Is there a complete gap above band 1 of a square lattice with plane group p4mm?

An atom in the infinite continuum has H = −∇² + V with

V = −1.5 (cos x + cos y) + (cos 2x cos y + cos x cos 2y) − 2 cos 2x cos 2y.

Lengths are in units of a/2π and energies of (2πħ/a)²/2m, for a square of side a. Reciprocal vectors G = (h, j) have integer entries, and |G|² = h² + j². Bound Δ = min E₂(k) − max E₁(k), over the whole Brillouin zone of the primitive cell.

Bounds are rounded outwards (lower ones down, upper ones up), and squared distances are rounded up. Percentages and bounds on Δ come from the printed numbers, unless marked “before rounding” or “by slope”.

Term by term V ≥ −(1.5×2 + 1×2 + 2×1) = −7, and subdividing the cell proves V ≥ v = −3.01. Treated as separate oscillators (uncertified), the wells give Δ ≈ 1.0.

well at (in units of π) | per primitive cell | V | curvatures κ | quanta √(2κ) | lowest level
(0, 0) | 1 | −3.00 | 4.50, 4.50 | 3.00, 3.00 | 0
(0.40, 0.40) | 4 | −2.74 | 6.65, 7.50 | 3.65, 3.87 | 1.02
(0, 1) | 2 | −2.00 | 3.50, 12.5 | 2.65, 5.00 | 1.83
(1, 1) | 1 | −1.00 | 11.5, 11.5 | 4.80, 4.80 | 3.80

Symmetry and time reversal leave 1/8 of the zone, a triangle with corners Γ = (0, 0), X = (1/2, 0) and M = (1/2, 1/2), where |k|² ≤ 1/2. Plane waves up to a cutoff give upper bounds. On the rest H(k) ≥ d(G) = (|G| − |k|max)² − 3.01. If every d exceeds 0.1, subtracting Σ V|G⟩⟨G|V/(d − 0.1) over them (Schur) gives a lower matrix, whose levels below 0.1 are lower bounds at every k. Where a coarse search puts the edges, the two matrices give:

G² up to | waves | least d | E₁ at M | E₂ at X
2 | 9 | (√4 − 0.707)² − 3.01 ≈ −1.3 | ≤ −1.101, no lower bound | ≤ 0.029, no lower bound
5 | 21 | (√8 − 0.707)² − 3.01 ≈ 1.5 | [−1.309, −1.183] | [−0.432, −0.208]
13 | 45 | (√16 − 0.707)² − 3.01 ≈ 7.8 | [−1.2137, −1.2067] | [−0.2635, −0.2557]
29 | 97 | (√32 − 0.707)² − 3.01 ≈ 21.5 | [−1.211398, −1.211380] | [−0.260375, −0.260319]

With 97 waves, the symmetry points and corners show that Δ ≤ −0.26 + 1.212 = 0.952:

k | levels for V = 0 | E₁ | E₂
Γ | 0, 1 (×4) | [−1.261, −1.260] | [−0.038, −0.037]
X | 1/4 (×2) | [−1.237, −1.236] | [−0.261, −0.260]
M | 1/2 (×4) | [−1.212, −1.211] | [−0.248, −0.247]

In between, use that H(k) − |k|² is affine in k. Cut the domain into six cells and freeze the lowest state of each centre. Its energy is at least E₁ and convex in k, so the corners prove E₁ ≤ −1.198:

corners | top Ritz value there
Γ, (1/4, 0), (1/4, 1/4) | −1.232, −1.237, −1.207
(1/4, 0), X, (1/4, 1/4) | −1.236, −1.198, −1.206
(1/4, 1/4), X, (1/2, 1/4) | −1.198, −1.204, −1.209
(1/4, 1/4), (1/2, 1/4), (3/8, 3/8) | −1.217, −1.203, −1.211
(3/8, 3/8), (1/2, 1/4), (1/2, 3/8) | −1.208, −1.214, −1.211
(3/8, 3/8), (1/2, 3/8), M | −1.208, −1.210, −1.200

For E₂, cut the domain afresh, and in each cell add to the lower matrix a large multiple of the projector on the centre's lowest state. That has rank one, so the least eigenvalue μ is still at most E₂. For any point c, μ − |k − c|² is concave in k, so its least value at the corners bounds the whole cell. With rounded entries this gives E₂ ≥ −0.284:

corners | μ there | c | squared distance to c | least difference
Γ, (1/4, 0), (1/4, 1/4) | −0.065, −0.175, −0.186 | (0.25, 0.15) | 0.085, 0.023, 0.010 | −0.198
(1/4, 0), (3/8, 1/8), (1/4, 1/4) | −0.170, −0.242, −0.179 | (3/8, 1/8) | 0.032, 0, 0.032 | −0.242
(1/4, 0), X, (3/8, 1/8) | −0.186, −0.279, −0.234 | X | 0.063, 0, 0.032 | −0.279
(1/4, 1/4), X, (1/2, 1/4) | −0.201, −0.270, −0.263 | (0.5, 0.11) | 0.083, 0.013, 0.020 | −0.284
(1/4, 1/4), (1/2, 1/4), (3/8, 3/8) | −0.179, −0.273, −0.233 | (1/2, 1/4) | 0.063, 0, 0.032 | −0.273
(3/8, 3/8), (1/2, 1/4), M | −0.234, −0.257, −0.269 | (0.5, 0.4) | 0.017, 0.023, 0.010 | −0.280

Conversely, E₁ ≥ −1.211398 at M and E₂ ≤ −0.260319 at X, so Δ ≤ 0.951079. The slack is the distance to that, as a share of its size. Now bisect the worst cell repeatedly, each half keeping its parent's bound if that is better. Here the corner values and distances aren't rounded. For comparison, the last column uses only that √(E + 3.01) has slope at most 1 in k, with at least as many cells.

cells | max E₁ ≤ | min E₂ ≥ | Δ ≥ | slack | time | Δ ≥, by slope
1 + 1 | −1.064 | −0.418 | 0.646 | 32% | 13 ms | −1.216
6 + 6 | −1.198 | −0.283 | 0.915 | 3.8% | 89 ms | −0.094
24 + 24 | −1.2107 | −0.2613 | 0.9494 | 0.18% | 0.4 s | 0.465
100 + 100 | −1.211380 | −0.260375 | 0.951005 | 0.0078% | 1.5 s | 0.746

So 0.951005 ≤ Δ ≤ 0.951079, and the gap is complete. Before rounding, the cutoff's uncertainty in the two levels behind the upper bound makes up nearly all of this interval. Discarding the cells whose bounds rule them out puts the maximum within 0.018 of M and the minimum within 0.04 of X, up to symmetry, so the gap is indirect. The oscillator estimate is about 1.1 times the gap.

The same proof at other depths gives:

V scaled by | max E₁ | min E₂ | Δ
0.25 | [0.107, 0.108] | [0.327, 0.328] | [0.219, 0.221]
0.5 | [−0.312, −0.311] | [0.222, 0.223] | [0.533, 0.535]
0.75 | [−0.754, −0.753] | [0.012, 0.013] | [0.765, 0.767]
1 | [−1.211398, −1.211380] | [−0.260375, −0.260319] | [0.951005, 0.951079]